Is there a gap in a qutrit chain with the moves 01 ↔ 10, 02 ↔ 20 and 12 ↔ 21?

Each site of an infinite chain has the states |0⟩, |1⟩, |2⟩, and H = Σhᵢ, where hᵢ acts on 2 consecutive sites as P₁ + P₂ + P₃ + P₄, with orthogonal projectors on
P₁: 2|01⟩ − 3|10⟩
P₂: |02⟩ − 3|20⟩
P₃: 2|12⟩ − |21⟩
P₄: |11⟩
Bound Δ, the infimum of the positive spectrum over all finite defects and domain walls between zero-energy states.

All bounds are rounded outwards (lower ones down, upper ones up). The factor after “at least” comes from the printed bounds, and is rounded down.

The moves conserve the counts N(1) and N(2). Up to period 3, the repeating patterns on which no term acts are 0 and 2.

Upper bounds. H maps a finite defect in such patterns only to other shapes and positions of it, and any positive level among these is at least Δ (z is the Bloch phase per step, tried at ±1). A search of hundreds of defects for low levels gave these examples:
- …000 2 000… only hops, in steps of 1. On it 10H = 10 − 3z − 3z⁻¹. At z = 1 this is 2/5.
- …222 1 222… only hops, in steps of 1. On it 5H = 5 − 2z − 2z⁻¹. At z = 1 this is 1/5.
- …000 1 000… only hops, in steps of 1. On it 13H = 13 − 6z − 6z⁻¹. At z = 1 this is 1/13.

On 3 sites, h₁+h₂ splits the strings on which it acts into connected classes:
001 010 100: [[4,−6,0], [−6,13,−6], [0,−6,9]]/13, eigenvalues 0, 7/13, 19/13
002 020 200 (and 1 more with this spectrum): [[1,−3,0], [−3,10,−3], [0,−3,9]]/10, eigenvalues 0, 7/10, 13/10
011 101 110: [[17,−6,0], [−6,13,−6], [0,−6,22]]/13, eigenvalues 7/13, 19/13, 2
012 021 102 120 201 210: [[144,−52,−60,0,0,0], [−52,39,0,0,−39,0], [−60,0,103,−39,0,0], [0,0,−39,221,0,−52], [0,−39,0,0,157,−60], [0,0,0,−52,−60,116]]/130, characteristic polynomial x(x − 2)(650x² − 1300x + 497)², eigenvalues 0, 0.515 (×2), 1.49 (×2), 2
111: 2
112 121 211: [[9,−2,0], [−2,5,−2], [0,−2,6]]/5, eigenvalues 3/5, 7/5, 2
122 212 221: [[4,−2,0], [−2,5,−2], [0,−2,1]]/5, eigenvalues 0, 3/5, 7/5

Lower bounds. Let εₘ be the least nonzero level of m consecutive terms with open ends. Terms more than 1 apart commute, so their products are ≥ 0, and ‖h‖ ≤ 1. Squaring the block and adding its translates, as Knabe did, then gives Δ ≥ (mεₘ − 1)/(m − 1). Gosset and Mozgunov's weights j(m + 1 − j) on the terms give (28/27)(ε₆ − 3/28) at m = 6. A semidefinite program also finds a γ for which H² − γH splits into positive m-term pieces and positive distant products, so Δ ≥ γ.
m | largest matrix | εₘ ≥ | in the class of | Knabe | Gosset–Mozgunov | unknowns in the program | γ | seconds
2 | 6 | 0.5148 | 012 | 0.0296 | 0.0296 | 4 | 0.0769230 | 0.04
3 | 12 | 0.3287 | 0012 | none | 0.0398 | – | not run | 0.01
4 | 30 | 0.2404 | 00012 | none | 0.0480 | – | not run | 0.02
5 | 90 | 0.1918 | 000012 | none | 0.0535 | – | not run | 0.06
6 | 210 | 0.1621 | 0000012 | none | 0.0569 | – | not run | 0.2

A short certificate, checked exactly, is M = {h₁,h₂} + ΣᵢΣ_P aᵢ(P) Pᵢ ≥ 0, where h = ΣP:
projector | a₁, a₂ | 1 − Σa
P₁ | 6/13, 6/13 | 1/13
P₂ | 2/3, 10/39 | 1/13
P₃, P₄ | 1/3, 23/39 | 1/13
The anticommutators have total weight 1 at distance 1, as in H², and farther terms commute and have products ≥ 0. So the translates of M add up to at most H² − (1/13)H, and Δ ≥ 1/13. On each class of connected states on which a term acts, M is
001 010 100: [[24,−60,36], [−60,150,−90], [36,−90,54]]/169, eigenvalues 0 (×2), 228/169
002 020 200 (and 1 more with this spectrum): [[100,−417,351], [−417,1862,−1833], [351,−1833,2340]]/3900, eigenvalues 0, 0.0714, 1.03
011 101 110: [[683,−414,108], [−414,450,−504], [108,−504,1033]]/507, eigenvalues 0.0130, 1.39, 2.87
012 021 102 120 201 210: eigenvalues 0, 0.0116, 0.0143, 1.48, 1.49, …
111: 38/13
112 121 211: [[2345,−932,156], [−932,687,−598], [156,−598,1030]]/975, characteristic polynomial (13x − 38)(24375x² − 30300x + 749), eigenvalues 0.0252, 1.22, 38/13
122 212 221: [[260,−442,156], [−442,837,−308], [156,−308,115]]/975, characteristic polynomial x(24375x² − 30300x + 749), eigenvalues 0, 0.0252, 1.22

The certificate meets the last defect's level, so Δ = 1/13 exactly. The level ε₆ exceeds Δ by a factor of at least 2.1.